A two-dimensional acceptor with heavy–light hole mixing

In effective atomic units H = ½p² + 0.2[(p_x² − p_y²)σ_x + 2p_xp_yσ_y] − 1/r, with Pauli matrices σ for the two hole subbands. Enclose E, the second level with F_z = L_z + σ_z = 2, in the 2D continuum.

Bounds are rounded outwards (lower ones down, upper ones up), and each ε up to which W ≥ 0 is proved is rounded down. Gaps and percentages come from the printed numbers.

The bands' inverse masses are 0.6 and 1.4. The kinetic energy is ½p·Gp for a 4×4 matrix G, whose symmetric choice has eigenvalues 0.2, 1 (×2) and 1.8. The momenta commute, so 0.4iε_abσ_z can be added to G_ab for free, which makes them 0.6 (×3) and 2.2.

The kinetic energy is at least 0.3p², and the sector's second Coulomb level has n = 5/2, so E ≥ −1/(2·0.6·2.5²) ≥ −0.1334.

To prove E ≥ ε, show that H − ε has at most one negative eigenvalue. For a share t of the kinetic energy, write H − ε = [t(p² + λ²)/2 − 1/r] + W. The bracket is diagonal in the Sturmians, which are Coulomb functions with the common exponent λ and ⟨1/r⟩ = 1. Its entries are tλn − 1, with n = radial nodes + |m| + ½, so only the first few are negative. W is a sum of squares ‖Xψ‖². Projecting each Xψ on a few Sturmians can only lower it, and leaves a finite matrix (Bazley–Fox).

Take t = 0.59, λ = 0.6 and ε = −0.1063, so that W = ½p·(G − 0.59)p + 0.0001. Drop the last term, which is positive. Let c₁ to c₈ be ψ's coefficients on (n, m, spin) = (3/2, 1, ↑), (5/2, 1, ↑), (7/2, 1, ↑), (7/2, 3, ↓), (9/2, 1, ↑), (9/2, 3, ↓), (11/2, 1, ↑), (11/2, 3, ↓). The bracket is nonnegative on all others, and on these it gives
  −0.469c₁² − 0.115c₂² + 0.239c₃² + 0.239c₄² + 0.593c₅² + 0.593c₆² + 0.947c₇² + 0.947c₈².
Projected on n ≤ 9/2, the term in p·(G − t)p adds
  0.1793(c₁ + 0.5103c₂ − 0.1660c₃ − 1.482c₄ − 0.2755c₅ − 0.7200c₆ − 0.1500c₇ − 0.3200c₈)²
  + 0.2174(c₂ + 0.4748c₃ + 0.1196c₄ − 0.5399c₅ − 1.411c₆ − 0.2939c₇ − 0.6271c₈)²
  + 0.2065(c₃ + (8√15/123)c₄ + 0.01638c₅ + 0.006040c₆ − 0.6191c₇ − 1.321c₈)²
  + 0.02016(c₄ + 0.2905c₆ − 0.04374c₈)²
  + 0.007804(c₅ + (40√7/287)c₆ + (√6/3)c₇ + (80√7/287)c₈)²
  + 0.01822(c₆ + (1/2)c₈)²
  + 0.001500(c₇)²
  + 0.01328(c₈)².
The sum has the diagonal −0.290, 0.149, 0.499, 0.669, 0.678, 1.14, 1.06, 1.43. Eliminating c₈ down to c₁ gives the pivots 1.43, 1.02, 1.09, 0.639, 0.644, 0.389, 0.0048, −0.515. With only one negative pivot, E ≥ −0.1063.

Now every square is projected on n ≤ N + 1. The upper bound is Rayleigh–Ritz's on n ≤ N, with its own λ, and both are checked in interval arithmetic.
N | functions | λ | t | lower | upper | gap/binding | seconds, given λ
5/2 | 2 | 0.6 | 0.59 | −0.1070 | −0.080 | 0.27 | 0.08
7/2 | 4 | 0.6 | 0.58 | −0.1053 | −0.088 | 0.17 | 0.08
11/2 | 8 | 0.6 | 0.56 | −0.10248 | −0.10059 | 0.019 | 0.06
15/2 | 12 | 0.6 | 0.56 | −0.10186 | −0.10136 | 0.0049 | 0.06
21/2 | 18 | 1 | 0.2 | −0.101566 | −0.101499 | 6.6e-4 | 0.05
29/2 | 26 | 1.2 | 0.14 | −0.1015247 | −0.1015139 | 1.1e-4 | 0.06
41/2 | 38 | 1.5 | 0.09 | −0.1015171 | −0.10151562 | 1.5e-5 | 0.06
57/2 | 54 | 2 | 0.05 | −0.10151613 | −0.101515839 | 2.9e-6 | 0.06
81/2 | 78 | 2 | 0.05 | −0.101515895 | −0.101515864 | 3.1e-7 | 0.08
The binding energy obeys 0.101515864 ≤ −E ≤ 0.101515895, and relative gaps use its lower end. The earlier lower bounds fall short of the best upper one by 31% (heaviest mass) and 4.7% (the worked projection).

At N = 41/2 and λ = 1.5, a small t leaves more Sturmians with tλn < 1, and a large t makes W ≥ 0 fail sooner:
t | 1/(tλ) | W ≥ 0 is proved up to ε = | lower
0.009 | 74.1 | −0.0102 | none found
0.02 | 33.3 | −0.0225 | none found
0.05 | 13.3 | −0.0563 | −0.1015173
0.09 | 7.41 | −0.1013 | −0.1015171
0.17 | 3.92 | −0.1913 | −0.1913

The best Ritz function's moments (uncertified) are ⟨1/r⟩ ≈ 0.203, ⟨r⟩ ≈ 7.00, ⟨p²⟩ ≈ 0.300 and ⟨σ_z⟩ ≈ 0.826. The weights of abs(m) = 1 and 3 are 0.9129 and 0.0871.

Other levels, bounded the same way:
sector | level | lower | upper | level − E ≥ | ≤
F_z = 1 | 1 | −2.30344 | −2.30316 | −2.20193 | −2.20164
F_z = 3 | 1 | −0.09882 | −0.09881 | 0.00269 | 0.00271
F_z = 2 | 1 | −0.26494 | −0.26493 | −0.16343 | −0.16341

Varying a factor on the mixing:
factor | binding at least | at most
0.3 | 0.08177 | 0.08178
0.6 | 0.08723 | 0.08724
0.9 | 0.09703 | 0.09704
1 | 0.10151 | 0.10152